He₂³⁺ at a bond length of 25, lowest δg state: from a local energy fitted at a few configurations to a proof

An electron moves around two fixed nuclei on the z axis: A, of charge 2, at z = −12.5, and B, of charge 2, at z = 12.5. Its distances are a from A and b from B. E is the lowest level with angular momentum 2 about the z axis. In atomic units, without the constant Coulomb energy between A and B,
  H = −∇²/2 + V, with V = −2/a − 2/b.
A large variational calculation gives E ≈ −0.301513 (computed), and the continuum for this symmetry starts at 0. The task is to prove a lower bound without a basis set.

The configurations are |a − b| ≤ 25 ≤ a + b. Let c = (a² + b² − 625)/(2ab), the cosine of the angle between the directions to A and B. The lowest state is unique and has no nodes beyond those that its symmetry forces, so it is χ times a function of a and b that is symmetric in a and b, where χ = (x + iy)². As ∇²χ = 0, ∇²(χf) = χΔf, where Δf = ∇²f + 2∇χ·∇f/χ. Then
  |∇a|² = 1, |∇b|² = 1, ∇a·∇b = c, Δa = 6/a, Δb = 6/b.

The local energy of φ = χ exp(−S) is
  W = Hφ/φ = V + ΔS/2 − |∇S|²/2.
For any state ψ of this form, integration by parts gives ⟨ψ|H − W|ψ⟩ = ∫|∇ψ − ψ∇φ/φ|²/2 ≥ 0, so E ≥ inf W (Barta's inequality). Here S must be finite inside the region. It may have cusps, but no kink across a surface, which would add a delta function to W. It is easy to choose the coefficients that maximize the lowest W on a sample of configurations, but that proves nothing, since the optimum tends to push W down wherever it is not sampled. So minimize W numerically to find a counterexample, a simple configuration where W is lower, add it to the sample, and optimize again. The coefficients are rounded one at a time, optimizing the rest again. Rounding can lower W a little. The final bound is a round number just below inf W, and its gap to E comes from the printed numbers. Where W can diverge, the constraint is that its leading coefficient is not negative. Limits are for ε → 0⁺.

Take S = α(a + b) + β(a − b)² + γ(a − b)⁴ + δ(a − b)⁶, for which
  ∂S/∂a = α + 2β(a − b) + 4γ(a − b)³ + 6δ(a − b)⁵,
  ∂S/∂b = α − 2β(a − b) − 4γ(a − b)³ − 6δ(a − b)⁵,
  ΔS = 6α/a + 12β(a − b)/a + 24γ(a − b)³/a + 36δ(a − b)⁵/a + 6α/b − 12β(a − b)/b − 24γ(a − b)³/b − 36δ(a − b)⁵/b + 4β + 24γ(a − b)² + 60δ(a − b)⁴ − 4βc − 24γc(a − b)² − 60δc(a − b)⁴.
The last three terms of S were picked by scanning about 20 simple ones, with constants sized from the variational wave function. That scan already optimized S over all configurations, and proved E ≥ −0.30342 with
  S = 0.345(a + b) − 0.01321(a − b)² + 0.000009(a − b)⁴ − 0.000000004(a − b)⁶.
Here the coefficients are found again from a sample, and the known optimum's gap to E sets how finely to round, and when to stop.

Begin with a sample of typical configurations, drawn at random from the variational wave function and moved to the nearest points of a coarse grid:
  a = 29, b = 8 (on the side of B): W ≈ −0.319 + 0.4784α − 10.61β − 7961γ − 4341000δ − (1.266α)² − (26.45β + 23330γ + 15430000δ)²
  a = 24, b = 3 (on the side of B): W ≈ −0.75 + 1.125α − 34.1944β − 25651.5γ − 13986400δ − (0.849837α)² − (47.4763β + 41874.1γ + 27699700δ)²
  a = 24, b = 5 (on the side of B): W ≈ −0.483333 + 0.725α − 15.85β − 8266.9γ − 2756290δ − (0.948683α)² − (39.8547β + 28775.1γ + 15581700δ)²
  a = 25, b = 4 (on the side of B): W ≈ −0.58 + 0.87α − 24.62β − 18469.1γ − 10070200δ − (1.03923α)² − (40.285β + 35531.4γ + 23504000δ)²
  a = 28, b = 5 (on the side of B): W ≈ −0.471429 + 0.707143α − 21.9857β − 21809.9γ − 16154800δ − (1.2873α)² − (26.9348β + 28497.1γ + 22612400δ)²

Round 1. The best coefficients for the sample are about δ = −0.000000085, γ = 0.000129, β = −0.07261 and α = 0.2813, and the lowest W in it is then −0.28825. That is above the computed E, so W must be lower somewhere else.
A counterexample is a = 17, b = 8 (between A and B, on the side of B), where
  W ≈ −0.3676 + 0.5515α + 0.4265β + 1365γ + 323300δ − (25.46β + 4124γ + 501000δ)².
With these coefficients that is −1.94. Add it to the sample.

Round 2. The best coefficients for the sample are about δ = 0.0000000022, γ = 0.0000061, β = −0.01386 and α = 0.313, and the lowest W in it is then −0.29875. That is above the computed E, so W must be lower somewhere else.
A counterexample is a = 25 + ε, b = ε (at B), where
  εW → 3α − 150β − 187500γ − 175781250δ − 2.
With these coefficients that is −0.51, so W → −∞. Add it to the sample.

Round 3. The best coefficients for the sample are about δ = −0.0000000077, γ = 0.00001514, β = −0.01648 and α = 0.3384, and the lowest W in it is then −0.30019. That is above the computed E, so W must be lower somewhere else.
A counterexample is a = 24.85, b = 0.15 (between A and B, on the side of B), where
  W ≈ −13.4138 + 20.1207α − 978.036β − 1183620γ − 1074240000δ − (69.8621β + 85244.4γ + 78010100δ)².
With these coefficients that is −0.3482. Add it to the sample.

Round 4. The best coefficients for the sample are about δ = −0.0000000079, γ = 0.0000153, β = −0.01651 and α = 0.3388, and the lowest W in it is then −0.30024. That is above the computed E, so W must be lower somewhere else.
A counterexample is a = 19, b = 6 (between A and B, on the side of B), where
  W ≈ −0.4386 + 0.6579α − 4.895β + 1050γ + 951500δ − (36.77β + 12430γ + 3151000δ)².
With these coefficients that is −0.3215. Add it to the sample.

Round 5. The best coefficients for the sample are about δ = −0.0000000052, γ = 0.00001115, β = −0.01437 and α = 0.342, and the lowest W in it is then −0.30158.
A counterexample is a = 25, b = 1 (on the side of B), where
  W ≈ −2.08 + 3.12α − 136.28β − 152479γ − 127840000δ − (1.00995α)² − (47.5176β + 54740.2γ + 47295600δ)².
With these coefficients that is −0.31068. Add it to the sample.

Round 6. The best coefficients for the sample are about δ = −0.0000000055, γ = 0.00001147, β = −0.01451 and α = 0.3432, and the lowest W in it is then −0.30172.
A counterexample is a = 21, b = 6 (on the side of B), where
  W ≈ −0.428571 + 0.642857α − 7.53968β − 535.714γ + 783482δ − (0.642416α)² − (37.7964β + 17008.4γ + 5740340δ)².
With these coefficients that is −0.30576. Add it to the sample.

Round 7. The best coefficients for the sample are about δ = −0.0000000044, γ = 0.0000098, β = −0.01365 and α = 0.3442, and the lowest W in it is then −0.30223.
A counterexample is a = 26.1, b = 2.3 (on the side of B), where
  W ≈ −0.946194 + 1.41929α − 55.6402β − 60823.4γ − 49801200δ − (1.22973α)² − (33.2436β + 37661γ + 31999100δ)².
With these coefficients that is −0.30514. Add it to the sample.

Round 8. The best coefficients for the sample are about δ = −0.0000000048, γ = 0.00001024, β = −0.01384 and α = 0.3456, and the lowest W in it is then −0.30239.
A counterexample is a = 23, b = 7 (on the side of B), where
  W ≈ −0.37267 + 0.55901α − 7.2484β − 1364.3γ + 377340δ − (0.92414α)² − (34.256β + 17539γ + 6735000δ)².
With these coefficients that is −0.30376. Add it to the sample.

Round 9. The best coefficients for the sample are about δ = −0.000000004, γ = 0.00000904, β = −0.01322 and α = 0.346, and the lowest W in it is then −0.30277.
A counterexample is a = 26, b = 3 (on the side of B), where
  W ≈ −0.7435897 + 1.115385α − 39.46154β − 39146γ − 28995830δ − (1.176697α)² − (36.08537β + 38178.32γ + 30294500δ)².
With these coefficients that is −0.30370. Add it to the sample.

Round 10. The best coefficients for the sample are about δ = −0.0000000042, γ = 0.0000092, β = −0.01327 and α = 0.3472, and the lowest W in it is then −0.30293.
A counterexample is a = 26.5, b = 4.1 (on the side of B), where
  W ≈ −0.563277 + 0.844915α − 26.5745β − 24391.5γ − 16644600δ − (1.19702α)² − (33.7384β + 33857.1γ + 25482200δ)².
With these coefficients that is −0.30367. Add it to the sample.

Round 11. The best coefficients for the sample are about δ = −0.000000004, γ = 0.00000903, β = −0.013244 and α = 0.345, and the lowest W in it is then −0.30315.
A counterexample is a = 23, b = 6 (on the side of B), where
  W ≈ −0.42029 + 0.630435α − 10.1304β − 3040.78γ − 98046.4δ − (0.884652α)² − (37.5141β + 21683.1γ + 9399630δ)².
With these coefficients that is −0.30351. Add it to the sample.

Round 12. The best coefficients for the sample are about δ = −0.000000004, γ = 0.00000893, β = −0.01315 and α = 0.345, and the lowest W in it is then −0.30328.
No configuration is much lower now. With S = 0.345(a + b) − 0.01315(a − b)² + 0.00000893(a − b)⁴ − 0.000000004(a − b)⁶, the inequality W ≥ −0.3035, with its denominators cleared, was verified rigorously for all configurations by Bernstein subdivision. That proves E ≥ −0.3035, which leaves a gap of 0.0020 to the computed E. This bound is worse than the −0.30342 that the scan had already proved. Without rounding, the lowest W in the sample could reach −0.30325 (computed). So no coefficients can give more than about that, and the rest of the gap needs more terms.